Bounds on ground-state correlations in the Hubbard model on the Laves graph at n = 5/8

Spin-½ electrons move on an infinite three-dimensional lattice with sites A, B, C and D in each cell. Each cell's bonds, with the far end's cell offset in brackets, are A–B, A–C, A–D, B–C(1,0,0), C–D(0,1,0), D–B(0,0,1). Each site has three bonds.

  H = −Σ_bonds t T_ij + Σ_sites U d_i,

with T_ij = Σ_σ (c†_iσ c_jσ + h.c.), n_i = n_i↑ + n_i↓ and d_i = n_i↑ n_i↓. Here t = 1 and U = 5. There are n = 5/8 electrons per site, or 5/2 per cell, and e is the ground-state energy per site. What can be proved about ⟨d(A000)⟩ and ⟨T(A000,B000)⟩ and about other local means, in any ground state averaged over the translations and point symmetries of H? Sites are named by position, so B100 is site B of cell (1,0,0).

Bounds and proved ranges are rounded outwards (lower ends down, upper ends up), and a tiny safety margin can shift even round values. Percentages and ratios come from the printed numbers.

Averaging also over spin rotations changes none of the means bounded here. The state's expectation values (moments) have the given density, and obey four more kinds of constraint. Minimizing and maximizing a mean over all symmetric moments that do so is a semidefinite program, whose dual certifies the range.

Positivity: ⟨O†O⟩ ≥ 0 for every O on one bond, and for all linear combinations of the following. Operators are taken from windows: those of radius 0 to 3, counted in bonds, around the site A000 hold 1, 4, 10 and 22 sites. The largest supplies c_i; b_i. That of radius 2 supplies S_i; {n_i, n_i²}; c_i c_i; c†_i c_j; c_i c_j; ñ_i c_j; S_i c_j; c†_i c_j c_j; S_i S_j. Here a pair i, j is a bond; ñ_i = n_i − 1; b_iσ = (2n_i,−σ − 1)c_iσ; S is the spin. Adjoints and all spin components are included. Positivity is also imposed for all O on the sites A000 B000 C000 D000. These involve 687 moments and give e ≥ −1.072.

Energy: a ground state lies below every trial state. Uncorrelated sites, filled at random so as to minimize just the on-site terms, have energy 0. A Hartree–Fock state in a doubled cell (local spins up to 0.26, a net spin of 0.05 per site, densities that differ by up to 0.14 on equivalent sites) gives e ≤ −0.818. Separate rods holding 5/6 of the bonds, in matrix-product states of bond dimension 120, give e ≤ −0.824. So the moments' energy is held below −0.824.

Stationarity: ⟨[H, O]⟩ = 0 for every number-conserving O. A search among O of low degree gave 16 independent equations with no new moments, raising the bound to −1.071. An example follows. We write P_ij = c†_i↑ c†_i↓ c_j↓ c_j↑ + h.c., X_ij = Σ_σ (c†_iσ c_jσ + h.c.) n_i,−σ, Y_ij = Σ_σ (c†_iσ c_jσ + h.c.)(n_i,−σ − n_j,−σ)², S_ij = ½ c†_i σ c_j + h.c. (σ being the Pauli matrices) and R_kij = c†_k↑ c†_k↓ (c_i↓ c_j↑ + c_j↓ c_i↑) + h.c.
O = Σ_σ n_i,−σ c†_iσ c_jσ − h.c., with i = B000, j = A000, gives after merging equivalent terms
  4⟨d(A000)⟩ − ⟨n(A000) n(B000)⟩ + 4⟨S(A000)·S(B000)⟩ + 2⟨P(A000,B000)⟩ + 2.5⟨Y(A000,B000)⟩ + 2⟨X(B000,C000)⟩ − ⟨n(B000) T(A000,C100)⟩ + 4⟨S(B000)·S(A000,C100)⟩ + 2⟨R(B000,A000,C100)⟩ = 0.
Without stationarity, the moments found at the lowest and highest ⟨d(A000)⟩ make it −1.10 and 1.31.

Stability: the state is a ground state of H − μN for some chemical potential μ, so ⟨O†[H − μN, O]⟩ ≥ 0. This is imposed for linear combinations of one-site operators from the window of radius 2. Since μ is unknown, they have to conserve N. For Hermitian O it is the sum rule ⟨[O, [H, O]]⟩ ≥ 0:
  O = d(A000) gives 3⟨X(A000,B000)⟩ ≥ 0;
  O = n(A000) gives 3⟨T(A000,B000)⟩ ≥ 0.

The table has the proved ranges as constraints are added, and then as some are weakened again.
constraints | ⟨d(A000)⟩ | ⟨T(A000,B000)⟩ | seconds
single bonds and energy | 0.000 to 0.198 | 0.549 to 1.251 | <0.1
positivity and energy | 0.000 to 0.105 | 0.549 to 0.900 | 6
+ stationarity | 0.003 to 0.079 | 0.559 to 0.838 | 6
+ stability | 0.003 to 0.079 | 0.559 to 0.838 | 6
all four, with the mean-field ceiling −0.818 | 0.002 to 0.080 | 0.554 to 0.838 | 6
no energy ceiling | 0.000 to 0.313 | −0.001 to 0.838 | 5
no energy ceiling and no stability | 0.000 to 0.313 | −0.823 to 0.838 | 5
For ⟨d(A000)⟩, stationarity narrows the range by 28%. With no ceiling it is 4.1 times as wide. For ⟨T(A000,B000)⟩, stationarity narrows the range by 21%. With no ceiling it is 3.0 times as wide, and there stability cuts 49% of the range.

With all constraints, the proved ranges are these, beside uncertified values.
mean | bonds apart | proved range | best trial state | mean field
⟨d(A000)⟩ | 0 | 0.003 to 0.079 | 0.027 | 0.060
⟨T(A000,B000)⟩ | 1 | 0.559 to 0.838 | 0.640 | 0.745
⟨T(B000,C000)⟩ | 2 | −0.110 to 0.473 | 0.166 | 0.216
⟨S(A000)·S(B000)⟩ | 1 | −0.172 to 0.065 | −0.078 | −0.057
⟨S(B000)·S(C000)⟩ | 2 | −0.165 to 0.113 | −0.014 | −0.013
⟨n(A000) n(B000)⟩ | 1 | 0.222 to 0.465 | 0.332 | 0.304
⟨n(B000) n(C000)⟩ | 2 | 0.282 to 0.548 | 0.382 | 0.383
⟨P(A000,B000)⟩ | 1 | −0.040 to 0.104 | 0.022 | 0.054

The sign of the spin correlation is left open for ⟨S(A000)·S(B000)⟩ and ⟨S(B000)·S(C000)⟩. The ranges exclude none of the mean-field values. The energy itself is known to 30% of the 0.824 gained over the uncorrelated sites: −1.071 ≤ e ≤ −0.824.